A particle in a polyiamond of seven triangles

▼A ▲B ▼C ··
▲D ▼E ▲F ▼G

These equilateral triangles of side 1 are joined along their common edges. Bound the lowest eigenvalue λ₁ of the continuum −∇² with hard walls. Which corners limit the accuracy?

Bounds are rounded outwards (lower ones down, upper ones up), and the tabulated levels μ are rounded down. Gaps come from the printed bounds.

The area is 7√3/4, so Faber–Krahn gives λ₁ ≥ 5.994. Along the three lattice directions, chord lengths ℓ are at most (2, 2, 2) in B and E; (2, 2, 1) in A, C, D and F; (2, 1, 1) in G. Each chord costs at least π²/ℓ², |∇ψ|² is 2/3 of the three squared derivatives' sum, and no triangle has a smaller Σ1/ℓ² than the first, so λ₁ ≥ (2π²/3)(1/4 + 1/4 + 1/4) ≥ 4.934.

Crouzeix–Raviart functions are linear on each triangle and match only at edge midpoints. Their lowest level μ obeys μu = 16u − 4s, where s sums u over the other edges of an edge's two triangles. By Collatz–Wielandt, the largest s/u for any positive u on the 6 inner edges bounds μ from below:

edge | u | s | s/u ≤
AB | 22 | 22 + 36 = 58 | 2.637
BC | 22 | 22 + 36 = 58 | 2.637
BE | 36 | 22 + 22 + 24 + 27 = 95 | 2.639
DE | 24 | 36 + 27 = 63 | 2.625
EF | 27 | 36 + 24 + 11 = 71 | 2.630
FG | 11 | 27 | 2.455

So μ ≥ 16 − 4×95/36 = 49/9, from BE. Liu's bound 1/λ₁ ≤ 1/μ + (0.1893h)² allows for what such functions miss on triangles of side h. With h = 1 it gives λ₁ ≥ 4.555. From above, take a continuous piecewise linear ψ with these values on the lattice with h = 1/2, where dots lie on the wall:

 ·   ·   ·   ·   ·
   ·  11  11   ·
     ·  18   ·   ·   ·
   ·  12  13   5   ·
 ·   ·   ·   ·   ·

With Σψ² = 904 and Σψψ′ = 1188 over neighbouring pairs, λ₁ ≤ 32(2712 − 1188)/(2712 + 1188) ≤ 12.51. On finer meshes, the same two methods give:

h | edges | μ | lower | upper | gap/upper | time
1/2 | 33 | 7.91 | 7.38 | 12.51 | 41% | 9 ms
1/4 | 150 | 8.844 | 8.67 | 10.28 | 16% | 20 ms
1/8 | 636 | 9.1918 | 9.144 | 9.696 | 5.7% | 30 ms
1/16 | 2616 | 9.324 | 9.311 | 9.514 | 2.1% | 0.1 s (also bounding λ₂ to λ₅)

The finest mesh also proves λ₂ ≥ ρ = 16.7. For a normalized trial state u of energy Λ < ρ and a field σ with div σ = −Λu, let η² = ∫|σ − ∇u|². Lehmann–Goerisch gives 1/λ₁ ≤ 1/Λ + ρη²/(Λ²(ρ − Λ)).

degree | triangles | η² | lower | upper Λ | gap/upper | time
2 | 28 | 0.34 | 8.91 | 9.66 | 7.8% | 10 ms
4 | 28 | 0.081 | 9.27 | 9.462 | 2.0% | 20 ms
2 | 68, graded | 0.076 | 9.31 | 9.49 | 1.9% | 20 ms
4 | 108, graded | 0.00041 | 9.41063 | 9.41157 | 0.010% | 30 ms

At a corner of angle θ, ψ grows as r to the power 180°/θ. With degree 4 and no grading, the small triangles that touch singular corners hold these shares of η²:

corner shared by | angle | exponent | share
BCEFG | 300° | 3/5 | 85.3%
ABDE | 240° | 3/4 | 14.3%
FG | 120° | 3/2 | 0.1%

The rest of the mesh holds 0.3%.